Moment hierarchy for the spin-1/2 anisotropic XY model on a five-coordinated tetragonal net, J = (1, 0.4, 1), η = 0.5

Spins 1/2 with Pauli matrices X, Y, Z sit on an infinite five-coordinated tetragonal net. Its 3D cell has four sites (A1 to A4), and A3(−1,0,0) is A3 shifted by (−1,0,0) cells. Each cell's ten bonds form three symmetry classes:
class 1, J₁ = 1: A1–A2, A3–A4 (making dimers)
class 2, J₂ = 0.4: A1–A3(−1,0,0), A1–A4(−1,−1,−1), A2–A3(0,1,0), A2–A4(0,0,−1) (making squares)
class 3, J₃ = 1: A1–A3(−1,0,−1), A1–A4, A2–A3, A2–A4(−1,0,−1) (making chains)
H = Σ J (XᵢXⱼ + η YᵢYⱼ) counts each bond once, with η = 0.5. Bound the ground-state energy per site, e.

Bounds and proved ranges are rounded outwards (lower ends down, upper ends up). Gaps and percentages come from the printed numbers.

Let x₁, x₂, x₃ be the means of ⟨XX⟩ over each class and y₁, y₂, y₃ those of ⟨YY⟩ over each class. Then e = 0.5 x₁ + 0.4 x₂ + x₃ + 0.25 y₁ + 0.2 y₂ + 0.5 y₃. One bond splits into blocks with ZZ = −1 and 1, with levels −1.5, 1.5, −0.5, 0.5 in classes 1 and 3; −0.6, 0.6, −0.2, 0.2 in class 2. Term by term, e ≥ −(3/2) × 1.5 − 0.6 = −2.8500.

Any state bounds e from above. These repeat a unit along the given cell vectors, perhaps with commuting or disjoint gates on top, so that interval arithmetic can evaluate them on the infinite lattice.
optimized unit | repeated by | e ≤
eight unentangled spins | (1,1,2) (1,0,0) (0,1,0) | −1.5 + 10⁻⁶
eight spins with 20 commuting gates exp(−iθSᶻSᶻ), one a bond, in local axes | (1,1,2) (1,0,0) (0,1,0) | −1.5500
one 16-site cluster | (1,2,0) (1,1,2) (1,0,0) | −1.5457
one 16-site cluster joined by two 4-site gates | (1,1,2) (1,1,0) (1,−1,0) | −1.5507

The matrix ⟨P†Q⟩ over any list of operators is positive semidefinite in every state. A ground state averaged over symmetries keeps its energy, so entries can be equated under translations and 8 point operations, and many vanish or coincide by spin symmetries and time reversal. Optimizing over the remaining entries, or moments, is a semidefinite program, whose dual certificate is verified in interval arithmetic. The list is centred on A1, with 1 included, and reach is the sum of an operator's sites' distances from the centre, in bonds. For example, with A1, A2, A3(−1,0,0), A4 as sites 0 to 3, the matrix's real part includes
P \ Q | X₀ | X₁ | X₂ | iZ₀Y₂ | iZ₀Y₃
X₀ | 1 | x₁ | x₂ | y₂ | y₃
X₁ | x₁ | 1 | ⟨X₁X₂⟩ | 0 | 0
X₂ | x₂ | ⟨X₁X₂⟩ | 1 | −⟨Z₀Z₂⟩ | 0
iZ₀Y₂ | y₂ | 0 | −⟨Z₀Z₂⟩ | 1 | ⟨Y₂Y₃⟩
iZ₀Y₃ | y₃ | 0 | 0 | ⟨Y₂Y₃⟩ | 1

rung | operators added (how many) | moments | e ≥ | relative gap to −1.5507 | seconds
1 | X, Y, Z to reach 1 (18); H's own bond strings to reach 1 (10) | 27 | −2.1243 | 37% | <0.1
2 | X, Y, Z to reach 4 (432); H's own bond strings to reach 4 (66) | 1292 | −1.7901 | 15% | 2
3 | other Pauli strings on bonds to reach 1 (35) | 1394 | −1.6382 | 5.6% | 4
4 | H's own bond strings to reach 5 (164); other Pauli strings on bonds to reach 4 (231) | 4462 | −1.6372 | 5.6% | 32

Starting from rung 3's −1.6382, each group of operators is either dropped or extended by one shell, and the extensions' gains were used to choose rung 4:
operators | e ≥ if dropped | next reach (how many) | moments | e ≥ if extended
X, Y, Z | −1.9822 | not run | – | –
H's own bond strings | −1.6382 | 5 (164) | 2571 | −1.6382
other Pauli strings on bonds | −1.7901 | 3 (175) | 2562 | −1.6373
Dropping X, Y, Z costs most, 0.344 or 393% of that rung's gap. Of the extensions that were run, that of other Pauli strings on bonds gains most, 0.0009 or 1.0% of that rung's gap.

Rung 4 raises the −2.8500 found by hand to −1.6372, with a separate certificate that isn't printed. So −1.6372 ≤ e ≤ −1.5507, which is 0.0507 to 0.1372 below the unentangled state's −1.5. Diagonalizing 16 sites with periods (1,1,2) (1,1,0) (1,−1,0) gives an uncertified −1.5576. Minimizing and maximizing a mean under rung 3 and e ≤ −1.5507 bounds it too.
symmetry-averaged mean | rung 4, uncertified | best trial state | proved range
x₁ | −0.960 | −0.962 | ≤ −0.667
x₂ | −0.344 | −0.007 | −0.680 to 0.044
x₃ | −0.893 | −0.962 | not run
y₁ | −0.162 | −0.139 | not run
y₂ | −0.045 | −0.009 | not run
y₃ | −0.154 | −0.137 | −0.426 to 0.078
XX on A1–A3 (2 steps) | 0.875 | not run | 0.562 to 0.995
XX on A1–A2(−1,0,0) (2 steps) | 0.001 | not run | −0.226 to 0.229
XX on A1–A1(1,0,0) (3 steps) | −0.003 | not run | −0.389 to 0.226
XX on A1–A1(1,0,1) (3 steps) | −0.931 | not run | not run
XX on A1–A4(0,−1,0) (4 steps) | 0.338 | not run | not run

At other values of η, rung 3 and a state with commuting gates, its repeating unit and angles chosen afresh for each row, give these bounds, beside some of the rung's uncertified means:
η | e ≥ | e ≤ | relative gap | y₁ | y₂ | y₃ | XX on A1–A3
−0.1 | −1.5794 | −1.5020 | 5.2% | 0.03 | 0.01 | 0.03 | 0.93
0.1 | −1.5794 | −1.5020 | 5.2% | −0.03 | −0.01 | −0.03 | 0.93
0.3 | −1.5983 | −1.5183 | 5.3% | −0.09 | −0.03 | −0.09 | 0.91
0.7 | −1.7041 | −1.5957 | 6.8% | −0.26 | −0.07 | −0.25 | 0.80
0.9 | −1.8099 | −1.6589 | 9.1% | −0.44 | −0.12 | −0.42 | 0.65
1.3 | −2.2553 | −2.0988 | 7.5% | −0.87 | −0.29 | −0.81 | 0.18